Bose–Bose mixture on the comb at filling 1/2 + 1/4

Each site of the infinite comb (a backbone of A sites, each with one B site hanging from it) holds any number of bosons a and b, with n = n_a + n_b. An A site (1/2 of all) has 2 backbone bonds and 1 tooth bond, and a B site has 1 tooth bond.
H = −Σ_backbone K_ij − 2 Σ_tooth K_ij + Σ u_i, with K_ij = a_i†a_j + b_i†b_j + h.c. and u = 4n_a(n_a − 1) + 4n_b(n_b − 1) + 4n_a n_b.
Bound e, the lowest energy per site at mean density ⟨n_a⟩ = 1/2 and ⟨n_b⟩ = 1/4.

Bounds and percentage ranges are rounded outwards (lower ends down, upper ends up). Gaps and other percentages come from the printed numbers.

Anderson's bound writes H as a sum of overlapping cluster Hamiltonians h, each at least its lowest level. A chemical potential handles the density: replacing u by v = u + 0.2n_a + 1.2n_b shifts e by 0.4. Each h conserves N = Σ n, so small N can be diagonalized (levels at or near the minimum are rounded down, to certified floors). For the tail of large N, h is bounded by a sum of one-site floors, since ±K_ij ≤ n_i + n_j, and minimizing over the composition gives u ≥ 3n² − 4n. Of the coefficients of n_a and n_b, the lower is used for n.
A backbone bond has h = −K₁₂ + ¼(v₁ + v₂). On |a, b⟩, |ab, 0⟩ (symmetrized) it is [0.35, −2; −2, 1.35]. For N = 0…4 the lowest levels, with their (N_a, N_b), are 0, −0.95 (1, 0), −1.2116 (1, 1), −0.89 (2, 1), 0.176 (2, 2). For whole n the floor is 0.75n² − 1.95n ≥ 2n − 5.1 on each end, so h ≥ 2N − 10.2, which is at least −0.2 from N = 5 on.
A tooth bond, from A to B, has h = −2K₁₂ + ½v₁ + v₂. On |0, ab⟩, |b, a⟩, |a, b⟩, |ab, 0⟩ it is [5.4, −2, −2, 0; −2, 0.8, 0, −2; −2, 0, 1.3, −2; 0, −2, −2, 2.7]. For N = 0…3 the lowest levels, with their (N_a, N_b), are 0, −1.8507 (1, 0), −1.839 (1, 1), −0.397 (2, 1). For whole n the floor is 1.5n² − 3.9n ≥ 3n − 7.8 on A and 3n² − 5.8n ≥ 3n − 5.8 on B, so h ≥ 3N − 13.6, which is at least −1.6 from N = 4 on.
So e ≥ −0.4 + 1/2 × (−1.2116) + 1/2 × (−1.8507) ≥ −1.932.

For the star of bonds around an A site, let h be 0.8u + 0.34n_a + 0.71n_b at the centre, plus the mean of 0.2u − 0.02n_a + 0.06n_b − K over its 2 backbone neighbours, plus u + 0.32n_a + 0.77n_b − 2K for its tooth neighbour. For N = 0…7 the lowest levels, with their (N_a, N_b), are 0, −1.813 (1, 0), −2.347 (1, 1), −2.631 (2, 1), −2.6313 (2, 2), −2.436 (3, 2), −1.955 (3, 3), −1.195 (4, 3), and none is below −0.137 from there to N = 10. For whole n the floor is 2.4n² − 5.86n ≥ 1.4n − 4.92 on the centre, 0.3n² − 0.91n ≥ 1.4n − 4.44 on each of 2 tips and 3n² − 5.68n ≥ 1.4n − 4.08 on one tip, so h ≥ 1.4N − 17.88, which is at least −2.48 from N = 11 on. The stars add up to H with u replaced by u + 0.32n_a + 0.77n_b, so e ≥ −0.3525 + 1/2 × (−2.6313) ≥ −1.669.

Trial states bound e from above. The best Gutzwiller product of one-site states that was found has probabilities P(0), P(1), … ≈ 0.305, 0.553, 0.133, 0.009, <0.001, … with |⟨a⟩| = 0.68 and |⟨b⟩| = 0.51 on A, and 0.402, 0.543, 0.054, 0.001, <0.001, … with |⟨a⟩| = 0.59 and |⟨b⟩| = 0.41 on B. From its unrounded amplitudes, on-site energy 0.5915 and hopping −1.9284 give e ≤ −1.336. Products of clusters of 2 sites, holding all the tooth bonds, give −1.465. Matrix-product states of bond dimension 2, 4 and 8 give −1.488, −1.525 and −1.537.

In the table, a cluster's bonds first have equal weights within a class, each with its share of its ends. Then each u, n_a, n_b and bond gets its own weight. The chemical potential is optimized for every entry. Sectors up to the listed N (lower for a row's smaller clusters) are certified one by one, on symmetric states, which hold the lowest level by Perron–Frobenius. Gaps from the reweighted bounds to −1.537 are relative to T = 2.00, the size of the hopping energy in the matrix-product state.
clusters | sites | N ≤ | states in the largest sector | e ≥ (equal) | e ≥ (reweighted) | gap | seconds
bonds | 2, 2 | 18 | 100 | −1.929 | −1.888 | 18% | 3
pairs of adjacent bonds of one class + tooth bonds | 3, 2 | 8 | 117 | −1.832 | −1.820 | 14% | 0.8
stars | 4 | 10 | 1640 | −1.680 | −1.668 | 6.6% | 5
sections 2 sites long | 4 | 10 | 1568 | −1.704 | −1.704 | 8.4% | 1

Once averaged over the lattice's symmetries, a state has the same ⟨n⟩, ⟨u⟩ and ⟨K⟩ throughout each class, and reweighting exploits that. The optimum of the equally weighted stars has these uncertified averages:
part | averages | its best share of the class's u or K
α: 1 A site of degree 3 | ⟨n⟩ = 0.86, ⟨u⟩ = 0.69 | 0.80
β: 2 A sites of degree 1 | ⟨n⟩ = 0.73, ⟨u⟩ = 0.38 | 0.20
γ: 1 B site of degree 1 | ⟨n⟩ = 0.67, ⟨u⟩ = 0.23 | 1.00
2 backbone bonds α–β | ⟨K⟩ = 1.38 | 1.00
1 tooth bond α–γ | ⟨K⟩ = 1.41 | 1.00
After reweighting, ⟨u⟩ = 0.62 on A sites, ⟨u⟩ = 0.22 on B sites, ⟨K⟩ = 1.42 on backbone bonds and ⟨K⟩ = 1.38 on tooth bonds. Leaving the weights of n or of u unoptimized gives −1.672 or −1.670. With all weights free, also making equivalent sites agree on every P(n) up to n = 4 adds nothing visible. At the reweighted optimum (−1.668) the 4-site cluster has N = 3 and 4 with weights 0.85 and 0.15. Thus −1.668 ≤ e ≤ −1.537, and the Gutzwiller bound is too high by 10% to 17% of T.

With the hopping scaled by s, using reweighted stars:
s | e ≥ | Gutzwiller e ≤
1/4 | −0.281 | −0.183
1/2 | −0.687 | −0.478
3/4 | −1.160 | −0.876
5/4 | −2.201 | −1.834
3/2 | −2.748 | −2.356
2 | −3.874 | −3.445
As e is concave in s, the true hopping energy at s = 1 is at least (−3.874 + 1.537)/1 = −2.337 and at most (−1.537 + 0.687)/0.5 = −1.7.